5 fermions (3 up, 2 down) with Coulomb and linear forces in 2D

In the 2D continuum (ħ = 1), 5 fermions (3 up, 2 down) have H = Σ pᵢ²/2 + Σ (−1/rᵢⱼ + rᵢⱼ/10), with 10 pairs. Bound the lowest energy E at zero total momentum.

Final and intermediate bounds are rounded outwards (lower ones down, upper ones up), with their coefficients rounded in the safe direction. Gaps come from the printed numbers.

1. Hall and Post's identity. At zero total momentum Σ pᵢ² = Σ (pᵢ − pⱼ)²/5, so H is 2/5 of a sum over pairs of h = −∇² − 5/(2r) + r/4. Total spin at least 1/2 makes at least 3·5·3/8 + 3/8 = 6 of the 10 pairs triplets on average, and those are odd in r. Odd levels lie higher, so that least number is the worst case.

2. A Coulomb envelope. Positive powers of r are convex in 1/r, so they lie above their tangents, and −∇² − g/r ≥ −g²/(2ℓ + 1)² at angular momentum ℓ.
Touching at r = 0.2, h ≥ −∇² + 0.1 − 2.51/r ≥ 0.1 − 2.51²/1 ≥ −6.201 for even pairs.
Touching at r = 1.5, h ≥ −∇² + 0.75 − 3.0625/r ≥ 0.75 − 3.0625²/9 ≥ −0.293 for odd pairs.
So E ≥ 1.6(−6.201) + 2.4(−0.293) ≥ −10.63.

3. Local energies. If φu > 0 and Q = r(h − ε)(φu)/φ ≥ 0, then h ≥ ε at that angular momentum, by Barta's inequality. The polynomial u is the series solution of Q = 0, cut off and rounded down.
Even pairs are lowest at ℓ = 0.
ε = −6.172, φ = exp(−2.7r): Q = −ru″ − (1 − 5.4r)u′ + (0.2 − 1.118r + 0.25r²)u.
Then u = 1 + 0.2r gives Q ≥ 0.002r + 0.0264r² + 0.05r³ ≥ 0.
Odd pairs are lowest at ℓ = 1.
ε = −0.24, φ = r·exp(−1.3r): Q = −ru″ − (3 − 2.6r)u′ + (1.4 − 1.45r + 0.25r²)u.
Then u = 1 + 0.46r gives Q ≥ 0.02 + 0.39r − 0.417r² + 0.115r³ ≥ 0, as 0.417² ≤ 4·0.39·0.115.
ε = −0.203, φ = r·exp(−1.5r): Q = −ru″ − (3 − 3r)u′ + (2 − 2.047r + 0.25r²)u.
Then u = 1 + 0.666r + 0.160r² gives Q ≥ 0.002 + 0.003r + 0.1666r² − 0.1611r³ + 0.04r⁴ ≥ 0, as 0.1611² ≤ 4·0.1666·0.04.
The first polynomials give E ≥ 1.6(−6.172) + 2.4(−0.24) ≥ −10.46, and the last E ≥ 1.6(−6.172) + 2.4(−0.203) ≥ −10.37.

4. A trial state. Fill the unit oscillator's orbitals, labelled by right and left circular quanta: (0,0) (1,0) (0,1) for spin up; (0,0) (1,0) for spin down. The pair distribution follows from the form factors ⟨a|e^(ik·r)|b⟩, quoted without e^(−x/2), where x = k²/2. Each mode contributes the Laguerre polynomial Lₙ(y) on the diagonal, and the squared modulus (m!/n!)y^(n−m)[Lₘ^(n−m)(y)]² between m < n quanta, with y = x/2. The squared form factors between different orbitals are x/2 for (0,0)(1,0), (0,0)(0,1); x²/4 for (1,0)(0,1).
The diagonal form factors sum to 5 − 3x/2, whose square is 25 − 15x + 9x²/4.
Exchange removes the sum of all squared moduli, 3 + x² (spin up) and 2 + x²/4 (spin down).
Halving the rest, Σ⟨e^(ik·rᵢⱼ)⟩ = (10 − 15x/2 + x²/2)e^(−x). By Fourier transformation, xʲe^(−x) adds to ⟨rˢ⟩ the Gaussian's value times (−s/2)(1 − s/2)…(j − 1 − s/2).
In Σ⟨1/rᵢⱼ⟩ the powers of x count as 1, 1/2, 3/4 times √(π/2), which gives (10 − 15/4 + 3/8)·√(π/2) ≥ 8.3032.
In Σ⟨rᵢⱼ⟩ the powers of x count as 1, −1/2, −1/4 times √(π/2), which gives (10 + 15/4 − 1/8)·√(π/2) ≤ 17.077.
No particle can lose a quantum, so the centre of mass is in its ground state, and the relative motion has the oscillator energy 3 + 4 = 7, half of it kinetic.

5. The upper bound. Stretching that state by t gives ⟨H⟩ ≤ 7/(2t²) − 8.3032/t + 1.7077t. At t = 0.75, E ≤ −3.56.

Result: −10.37 ≤ E ≤ −3.56. Relative to the trial state's kinetic energy, (7/2)/0.75² ≈ 6.22, the gaps are 114% (Coulomb envelope), 111% (first polynomial) and 109% (last polynomial). The pair's numerical solution, which guided each ε, would give −10.28 (uncertified).

Second case. 5 fermions (3 up, 2 down) have H = Σ pᵢ²/2 + Σ (−1/rᵢⱼ + rᵢⱼ/4), with 10 pairs.

1. Hall and Post's identity. At zero total momentum Σ pᵢ² = Σ (pᵢ − pⱼ)²/5, so H is 2/5 of a sum over pairs of h = −∇² − 5/(2r) + 5r/8. Total spin at least 1/2 makes at least 3·5·3/8 + 3/8 = 6 of the 10 pairs triplets on average, and those are odd in r.

2. A Coulomb envelope.
Touching at r = 0.2, h ≥ −∇² + 0.25 − 2.525/r ≥ 0.25 − 2.525²/1 ≥ −6.126 for even pairs.
Touching at r = 1.3, h ≥ −∇² + 1.625 − 3.55625/r ≥ 1.625 − 3.55625²/9 ≥ 0.219 for odd pairs.
So E ≥ 1.6(−6.126) + 2.4·0.219 ≥ −9.28.

3. Local energies.
Even pairs are lowest at ℓ = 0.
ε = −6.04, φ = exp(−2.9r): Q = −ru″ − (1 − 5.8r)u′ + (0.4 − 2.37r + 0.625r²)u.
Then u = 1 + 0.4r gives Q ≥ 0.11r − 0.323r² + 0.25r³ ≥ 0, as 0.323² ≤ 4·0.11·0.25.
Odd pairs are lowest at ℓ = 1.
ε = 0.32, φ = r·exp(−1.5r): Q = −ru″ − (3 − 3r)u′ + (2 − 2.57r + 0.625r²)u.
Then u = 1 + 0.66r gives Q ≥ 0.02 + 0.73r − 1.08r² + 0.412r³ ≥ 0, as 1.08² ≤ 4·0.73·0.412.
ε = 0.40, φ = r·exp(−1.8r): Q = −ru″ − (3 − 3.6r)u′ + (2.9 − 3.64r + 0.625r²)u.
Then u = 1 + 0.966r + 0.329r² gives Q ≥ 0.002 + 0.007r + 0.4316r² − 0.5939r³ + 0.2056r⁴ ≥ 0, as 0.5939² ≤ 4·0.4316·0.2056.
ε = 0.426, φ = r·exp(−2.1r): Q = −ru″ − (3 − 4.2r)u′ + (3.8 − 4.836r + 0.625r²)u.
Then u = 1 + 1.266r + 0.6615r² + 0.1715r³ gives Q ≥ 0.002 + 0.000424r² + 0.40483r³ − 0.41594r⁴ + 0.10718r⁵ ≥ 0, as 0.41594² ≤ 4·0.40483·0.10718.
The first polynomials give E ≥ 1.6(−6.04) + 2.4·0.32 ≥ −8.90, and the last E ≥ 1.6(−6.04) + 2.4·0.426 ≥ −8.65.

4. A trial state. As in the last case.

5. The upper bound. Stretching that state by t gives ⟨H⟩ ≤ 7/(2t²) − 8.3032/t + 4.2693t. At t = 0.7, E ≤ −1.73.

Result: −8.65 ≤ E ≤ −1.73. Relative to the trial state's kinetic energy, (7/2)/0.7² ≈ 7.14, the gaps are 106% (Coulomb envelope), 100% (first polynomial) and 96.9% (last polynomial). The pair's numerical solution would give −8.53 (uncertified).